Mean-field theory and entanglement in the Ising model in a tilted field on an open chain of three sites

Each site has a spin ½ with Pauli matrices X, Y, Z, and a string is a product of these. Is the lowest energy of a product of single-site states also a lower bound on the lowest eigenvalue E₀?
  (a) H = 3Z₁Z₂ + 3Z₂Z₃ − 4X₁ − 4X₂ − 4X₃ − Z₁ − Z₂ − Z₃
  (b) H = 4Z₁Z₂ + 3Z₂Z₃ − 5X₁ − 5X₂ − 3X₃ − Z₁ − Z₂ − Z₃

Bounds are rounded outwards (lower ones down, upper ones up). Percentages come from the rounded numbers as printed.

(a) Such a product, with Bloch vectors (xᵢ, yᵢ, zᵢ), has the energy E = 3z₁z₂ + 3z₂z₃ − 4x₁ − 4x₂ − 4x₃ − z₁ − z₂ − z₃. Each vector has length at most 1, so with one Lagrange multiplier for each site,
  L = 5(x₁² + z₁²) + 5(x₂² + z₂²) + 5(x₃² + z₃²) ≤ 15,
and completing the squares gives
  2E + L + 351/35 = (1/5)(5x₁ − 4)² + (1/5)(5x₂ − 4)² + (1/5)(5x₃ − 4)² + (1/5)(5z₁ + 3z₂ − 1)² + (1/5)(3z₂ + 5z₃ − 1)² + (1/35)(7z₂ + 1)².
So every product of single-site states, and every mixture of them, has E ≥ −(15 + 351/35)/2 = −438/35 ≥ −12.5143.

Now allow entanglement, and take the state (unnormalized, with Z = 1 on ↑):
  3|↑↑↑⟩ + 3|↑↑↓⟩ + 6|↑↓↑⟩ + 3|↑↓↓⟩ + 3|↓↑↑⟩ + 4|↓↑↓⟩ + 3|↓↓↑⟩ + 2|↓↓↓⟩ on sites 1, 2 and 3, with ⟨X₁⟩ = ⟨X₃⟩ = 90/101, ⟨Z₁⟩ = ⟨Z₃⟩ = 25/101, ⟨X₂⟩ = 88/101, ⟨Z₂⟩ = −15/101, ⟨Z₁Z₂⟩ = ⟨Z₂Z₃⟩ = −39/101
This gives ⟨H⟩ = 3·(−39/101) + 3·(−39/101) − 4·(90/101) − 4·(88/101) − 4·(90/101) − 25/101 + 15/101 − 25/101 = −1341/101 ≤ −13.2772. That is 6.1% deeper than the bound on products. So mean-field theory gives no lower bound, and every ground state is entangled.

On any set of mutually anticommuting strings P, Σ⟨P⟩² ≤ 1, because the operator Σ⟨P⟩P has the mean Σ⟨P⟩² and squares to that same number. These inequalities can be added with weights. The weighted sets
  1 × {X₁, Z₁}
  1 × {X₂, Z₂}
  2 × {Z₁Z₂, X₁}
  1 × {Z₁Z₂, X₂}
  1 × {X₃, Z₃}
  1 × {Z₂Z₃, X₂}
  2 × {Z₂Z₃, X₃}
add up to 3⟨Z₁Z₂⟩² + 3⟨Z₂Z₃⟩² + 3⟨X₁⟩² + 3⟨X₂⟩² + 3⟨X₃⟩² + ⟨Z₁⟩² + ⟨Z₂⟩² + ⟨Z₃⟩² ≤ 9. By Cauchy–Schwarz, with each squared coupling divided by its coefficient in that sum,
  ⟨H⟩² ≤ 9·(9/3 + 9/3 + 16/3 + 16/3 + 16/3 + 1 + 1 + 1) = 225,
so all states have ⟨H⟩ ≥ −15.

Hence −15 ≤ E₀ ≤ −13.2772, a gap of 13% of the trial energy's depth below the spectrum's mean (at 0). Numerically (uncertified) E₀ ≈ −13.3073, so the lower bound has 98% of the slack.

(b) Here E = 4z₁z₂ + 3z₂z₃ − 5x₁ − 5x₂ − 3x₃ − z₁ − z₂ − z₃. With
  L = 6(x₁² + z₁²) + 6(x₂² + z₂²) + 4(x₃² + z₃²) ≤ 16,
we have
  2E + L + 1741/156 = (1/4)(4x₃ − 3)² + (1/6)(6x₁ − 5)² + (1/6)(6x₂ − 5)² + (1/4)(3z₂ + 4z₃ − 1)² + (1/6)(6z₁ + 4z₂ − 1)² + (1/156)(13z₂ + 5)².
So every product of single-site states has E ≥ −(16 + 1741/156)/2 = −4237/312 ≥ −13.5802.

Now allow entanglement, and take the state:
  3|↑↑↑⟩ + 3|↑↑↓⟩ + 6|↑↓↑⟩ + 3|↑↓↓⟩ + 3|↓↑↑⟩ + 4|↓↑↓⟩ + 3|↓↓↑⟩ + 2|↓↓↓⟩ on sites 1, 2 and 3, with ⟨X₁⟩ = ⟨X₃⟩ = 90/101, ⟨Z₁⟩ = ⟨Z₃⟩ = 25/101, ⟨X₂⟩ = 88/101, ⟨Z₂⟩ = −15/101, ⟨Z₁Z₂⟩ = ⟨Z₂Z₃⟩ = −39/101
This gives ⟨H⟩ = 4·(−39/101) + 3·(−39/101) − 5·(90/101) − 5·(88/101) − 3·(90/101) − 25/101 + 15/101 − 25/101 = −1468/101 ≤ −14.5346. That is 7.0% deeper than the bound on products, so the ground state is entangled.

The weighted sets
  1 × {X₁, Z₁}
  1 × {X₂, Z₂}
  3 × {Z₁Z₂, X₁}
  1 × {Z₁Z₂, X₂}
  1 × {X₃, Z₃}
  2 × {Z₂Z₃, X₂}
  1 × {Z₂Z₃, X₃}
add up to 4⟨Z₁Z₂⟩² + 3⟨Z₂Z₃⟩² + 4⟨X₁⟩² + 4⟨X₂⟩² + 2⟨X₃⟩² + ⟨Z₁⟩² + ⟨Z₂⟩² + ⟨Z₃⟩² ≤ 10. By Cauchy–Schwarz,
  ⟨H⟩² ≤ 10·(16/4 + 9/3 + 25/4 + 25/4 + 9/2 + 1 + 1 + 1) = 270,
so all states have ⟨H⟩ ≥ −3√30 ≥ −16.4317.

Hence −16.4317 ≤ E₀ ≤ −14.5346, a gap of 13% of the trial energy's depth below the spectrum's mean (at 0). Numerically E₀ ≈ −14.5660, so the lower bound has 98% of the slack.